One qubit and one mode with transverse coupling

With Pauli matrices X, Y, Z and an untruncated oscillator a, in units of a's quantum,
H = 1.5Z + a†a + X(a + a†).
Bound the ground energy E from below, by sums of squares and by constraints on the ground state's moments.

Bounds are rounded outwards (lower ones down, upper ones up). Gaps and percentages come from the printed numbers, unless stated otherwise.

H is real and commutes with Z(−1)^(a†a). A Ritz state with up to 10 quanta gives E ≤ −1.8158024, which is S ≈ 0.316 below the uncoupled level at −1.500. Dropping the square A†A with A = X + a leaves −1 + 1.5Z, so E ≥ −2.5000, a gap of 2.2 S.

Any other squares A†A may be dropped too, if what remains acts on the qubit alone. Letting A combine a, a† and qubit operators of the same symmetry gives −1.8732, closing 92% of that gap. Further terms in A, the best pair first:
Za and Za†: −1.8264, 98% closed.

Rounded, such a certificate is H = R + Σ Qᵢⱼvᵢ†vⱼ, with Q positive semidefinite and given by its lower triangle:
v = (X, iY, a, a†, Za, Za†),
Q = [0.87; −0.8, 0.87; 0.34, −0.16, 0.45; 0.16, −0.16, 0, 0.05; −0.16, 0.34, 0.05, 0, 0.45; −0.16, 0.16, 0, −0.05, 0, 0.05].
Expanding reproduces H's terms with oscillators, here up to adjoints:
Xa: 0.34 + 0.16 + 0.34 + 0.16 = 1
a†a: 0.45 + 0.05 + 0.45 + 0.05 = 1
iYa: 0.16 − 0.16 + 0.16 − 0.16 = 0
Za†a: 2·0.05 − 2·0.05 = 0
What remains is R = −1.84, so E ≥ −1.84. This short version closes 96% of the first gap.

Allowing every A that is linear in the oscillator is the same as minimizing ⟨H⟩ over moments of degree 2 with all ⟨A†A⟩ ≥ 0, and gives −1.8264. An eigenstate also has ⟨[H, O]⟩ = 0, which that optimum violates. For example, with shares from unrounded bounds:
[H, Xa] = −1 − Xa + 3iYa has the mean 0.049. Imposed alone, it closes 11% of what is left.
[H, iYa] = −Z + 3Xa − iYa − 2(Za² + Za†a) has the mean 0.049. Imposed alone, it closes 1.6% of what is left.
A ground state has ⟨O†[H, O]⟩ ≥ 0 as well, since O cannot lower its energy. One case limits the fourth moment:
O = a²: ⟨2Xa†²a + 2a†²a²⟩ ≤ 0.

In the table O runs over the products whose commutator fits the degree, and ⟨Oᵢ†[H, Oⱼ]⟩ is a positive matrix.
constraints | moments | lower bound | gap/S | time
degree 2: squares | 7 | −1.8264 | 0.034 | 8 ms
and [H, O] | 7 | −1.8195 | 0.012 | 9 ms
and O†[H, O] | 7 | −1.8195 | 0.012 | 10 ms
degree 4: squares alone | 17 | −1.8264 | 0.034 | 20 ms
and O†[H, O] for O = a² | 17 | −1.81612 | 0.0010 | 10 ms
and [H, O] | 17 | −1.81595 | 4.7e-4 | 10 ms
and O†[H, O] | 17 | −1.8158074 | 1.6e-5 | 20 ms
Squares of degree 4 alone gain nothing, as their quartic terms cannot cancel. The solver's residuals are bounded with the ground state's ‖aᵏψ‖ ≤ 1, which follows from taking those powers for O. Maximizing ⟨H⟩ under the last row's constraints gives E ≤ −1.8158023 with no trial state.

With ⟨H⟩ held below the Ritz bound, the sixth row encloses these moments of the equal mixture of ground states:
moment | first row's optimum (uncertified) | proved
⟨Z⟩ | −0.801 | [−0.8181, −0.8175]
⟨Xa⟩ | −0.448 | [−0.4069, −0.4061]
⟨a²⟩ | 0.448 | [0.4061, 0.4069]
⟨a†a⟩ | 0.271 | [0.2234, 0.2243]